Weighted cluster bounds for the mass-imbalanced Hubbard model on the square lattice with diagonal bonds at n = 1

Spin-½ electrons move on an infinite two-dimensional lattice. The bond vectors, in the lattice basis, are of two types:
  α (sides): (1,0), (0,1), with t↑ = 1, t↓ = 0.6
  β (diagonals): (1,1), (1,−1), with t↑ = −0.3, t↓ = −0.18
Each site has eight bonds.

  H = Σ_bonds [−t↑ T↑_ij − t↓ T↓_ij] + Σ_sites U d_i,

with T↑_ij = c†_i↑ c_j↑ + h.c., T↓_ij = c†_i↓ c_j↓ + h.c., n_i = n_i↑ + n_i↓ and d_i = n_i↑ n_i↓. Here U = 2. There is n = 1 electron per site, with any magnetization, and e is the ground-state energy per site. How well do clusters of 2 to 8 sites bound e from below?

Bounds are rounded outwards (lower ones down, upper ones up), and levels are rounded down unless marked “about”. Unless stated otherwise, gaps and percentages come from the printed numbers.

Single bonds. Sharing each site's terms equally among its bonds writes H as a sum of two-site operators h.
  α, 2 per cell: h = −T↑_12 − 0.6 T↓_12 + 0.25(d_1 + d_2). With N = 0 to 4 electrons the lowest levels are 0, −1, −1.4799, −0.75 and 0.5.
  β, 2 per cell: h = 0.3 T↑_12 + 0.18 T↓_12 + 0.25(d_1 + d_2). The levels are 0, −0.3, −0.3711, −0.05 and 0.5.
The minima add, so e ≥ 2 × (−1.4799) + 2 × (−0.3711) = −3.7020.

Upper bounds come from trial states. Uncorrelated sites, filled at random so as to minimize just the on-site terms, have energy 0. A Hartree–Fock state in a doubled cell (local spins up to 0.20, a net spin of 0.05 per site, densities that differ by up to 0.08 on equivalent sites) gives e ≤ −0.8383. Separate strips holding 3/4 of the bonds, in matrix-product states of bond dimension 50, give e ≤ −0.7480. A gap is the distance from a lower bound to −0.8383, relative to the energy 0.8383 gained over the uncorrelated sites.

Anderson's clusters. Averaging a ground state over the lattice's symmetries keeps its energy and gives equivalent terms equal means. So if a cluster operator h has the same total coefficient, for each type of term, as one cell of H − μ Σ n_i, then e − μ = ⟨h⟩, which is at least the lowest level λ of h over all sectors of particle number and Sᶻ. Each bound has its own best μ, and a cluster's means refer to a mixture of the lowest states of h with the right density. The table gives the lower bound on e when each total is shared equally, and when the shares are optimized. Sites are named by position, so 10 is the site at (1,0).
row | sites | shape | bonds | largest sector | equal weights | optimized | gap | seconds
(a) | 00 01 10 | triangle | 2α 1β | 9 | −2.0358 | −1.9409 | 132% | <0.1
(b) | 00 01 10 11 | complete graph | 4α 2β | 36 | −1.3694 | −1.3694 | 63% | <0.1
(c) | 00 01 02 10 11 | five triangles | 5α 3β | 100 | −1.4740 | −1.2817 | 53% | 0.6
(d) | 00 01 02 10 11 12 | eight triangles | 7α 4β | 400 | −1.3137 | −1.2271 | 46% | 0.9
(e) | 01 02 10 11 12 20 21 | ten triangles | 8α 6β | 1225 | −1.3123 | −1.1703 | 40% | 4
(f) | 00 01 02 10 11 12 21 | ten triangles | 8α 6β | 1225 | −1.3567 | −1.1864 | 42% | 5
(g) | 00 01 02 10 11 12 20 21 | 13 triangles | 10α 7β | 4900 | −1.2559 | −1.1430 | 36% | 27
With equal weights (c) and (f) each lose to some smaller cluster. Optimized, (d) with 6 sites beats every equal-weight row.

Number the sites as listed, from 1. Row (a) has bonds α 12 13, β 23. Its optimized weights, at μ = −0.59, round to
  h = −1.2(T↓_12 + T↓_13)/2 + 0.36 T↓_23 − 2(T↑_12 + T↑_13)/2 + 0.6 T↑_23 + 2.23 d_1 − 0.23(d_2 + d_3)/2 − 0.3 n_1 + 0.89(n_2 + n_3)/2.
With 0, 1, 2, … electrons the lowest levels are about 0.00, −1.19, −1.348, −1.351, −1.349, 0.25, 3.18. The proved minimum gives e ≥ −1.3509 − 0.59 = −1.9409.

Row (c) has bonds α 12 14 23 25 45, β 15 24 35. Its optimized weights, at μ = 0.42, round to
  h = −0.3 T↓_12 − 0.24 T↓_14 − 0.04 T↓_23 − 0.31 T↓_25 − 0.31 T↓_45 + 0.2 T↓_15 + 0.18 T↓_24 − 0.02 T↓_35 − 0.53 T↑_12 − 0.37 T↑_14 − 0.19 T↑_23 − 0.49 T↑_25 − 0.42 T↑_45 + 0.23 T↑_15 + 0.29 T↑_24 + 0.08 T↑_35 + 0.25 d_1 + 0.95 d_2 − 0.07 d_3 + 0.49 d_4 + 0.38 d_5 + 0.01 n_1 − 0.35 n_2 + 0.02 n_3 − 0.09 n_4 − 0.01 n_5.
The levels are about 0.00, −0.86, −1.32, −1.57, −1.701, −1.702, −1.707, −1.667, −1.51, −0.45, 1.16. The proved minimum gives e ≥ −1.7066 + 0.42 = −1.2866. A separate certificate, not shown, has less rounded coefficients, and its own minimum over all particle numbers gives −1.2817.

Row (d) has bonds α 12 14 23 25 36 45 56, β 15 24 26 35. Its optimized weights, at μ = 0.21, round to
  h = −0.63(T↓_12 + T↓_23 + T↓_45 + T↓_56)/4 − 0.24(T↓_14 + T↓_36)/2 − 0.33 T↓_25 + 0.36(T↓_15 + T↓_24 + T↓_26 + T↓_35)/4 − 1.13(T↑_12 + T↑_23 + T↑_45 + T↑_56)/4 − 0.38(T↑_14 + T↑_36)/2 − 0.49 T↑_25 + 0.6(T↑_15 + T↑_24 + T↑_26 + T↑_35)/4 + 0.71(d_1 + d_3 + d_4 + d_6)/4 + 1.29(d_2 + d_5)/2 + 0.03(n_1 + n_3 + n_4 + n_6)/4 − 0.24(n_2 + n_5)/2.
The levels are about 0.00, −0.68, −1.01, −1.21, −1.38, −1.431, −1.437, −1.390, −1.30, −1.04, −0.68, 0.19, 1.58. The proved minimum gives e ≥ −1.4373 + 0.21 = −1.2273. A separate certificate with less rounded coefficients gives −1.2271.

Row (e) has bonds α 12 14 25 34 36 45 47 67, β 13 15 24 37 46 57. In its certificate, at μ = 0.35, h is the sum over rows of the coefficient times the average of the operators.
operators | equal share | mean at equal shares (uncertified) | optimized coefficient, rounded
T↑_ij on α bonds, total −2:
  T↑_12, T↑_25, T↑_36, T↑_67 | 1/2 | 0.55 | −0.5
  T↑_14, T↑_34, T↑_45, T↑_47 | 1/2 | 0.39 | −1.5
T↓_ij on α bonds, total −1.2:
  T↓_12, T↓_25, T↓_36, T↓_67 | 1/2 | 0.52 | −0.49
  T↓_14, T↓_34, T↓_45, T↓_47 | 1/2 | 0.43 | −0.71
T↑_ij on β bonds, total 0.6:
  T↑_13, T↑_57 | 1/3 | −0.45 | 0.07
  T↑_15, T↑_37 | 1/3 | −0.04 | 0.21
  T↑_24, T↑_46 | 1/3 | −0.31 | 0.32
T↓_ij on β bonds, total 0.36:
  T↓_13, T↓_57 | 1/3 | −0.47 | 0
  T↓_15, T↓_37 | 1/3 | 0.03 | 0.18
  T↓_24, T↓_46 | 1/3 | 0.29 | 0.18
d_i, total 2:
  d_1, d_3, d_5, d_7 | 4/7 | 0.19 | 0.53
  d_2, d_6 | 2/7 | 0.16 | 0.22
  d_4 | 1/7 | 0.24 | 1.25
n_i, total −0.35:
  n_1, n_3, n_5, n_7 | 4/7 | 1.00 | 0.05
  n_2, n_6 | 2/7 | 0.97 | 0.08
  n_4 | 1/7 | 1.08 | −0.48
The levels are about 0.00, −0.99, −1.20, −1.31, −1.42, −1.487, −1.517, −1.522, −1.521, −1.478, −1.43, −1.10, −0.74, −0.08, 1.30. The proved minimum gives e ≥ −1.5218 + 0.35 = −1.1718. A separate certificate with less rounded coefficients gives −1.1703. Equal weights let ⟨T↓_24⟩ exceed ⟨T↓_13⟩ by 0.76, and the optimum brings both to about 0.09.

Reweighting (e) gains 0.1420, or 30% of its gap at equal weights. By the unrounded bounds of separate runs, reweighting only T↓_ij gives 49% of that gain, only T↑_ij gives 43%, only d_i gives 2% and only n_i gives 2%. Reweighting all but T↓_ij gives 62%, all but T↑_ij gives 58%, all but d_i gives 77% and all but n_i gives 86%.

The gap 0.3320 of (e) splits among the terms of H by the difference of their uncertified means:
term | coefficient per site | mean in the bound | in the best trial state | part of the gap
T↑_ij on α bonds | −2 | 0.445 | 0.392 | 0.106
T↓_ij on α bonds | −1.2 | 0.449 | 0.383 | 0.079
T↑_ij on β bonds | 0.6 | −0.207 | −0.087 | 0.072
T↓_ij on β bonds | 0.36 | 0.086 | 0.010 | −0.027
d_i | 2 | 0.176 | 0.227 | 0.102

Result: −1.1430 ≤ e ≤ −0.8383, a gap of 36%. The lower bound comes from row (g), by a separate certificate that is not shown.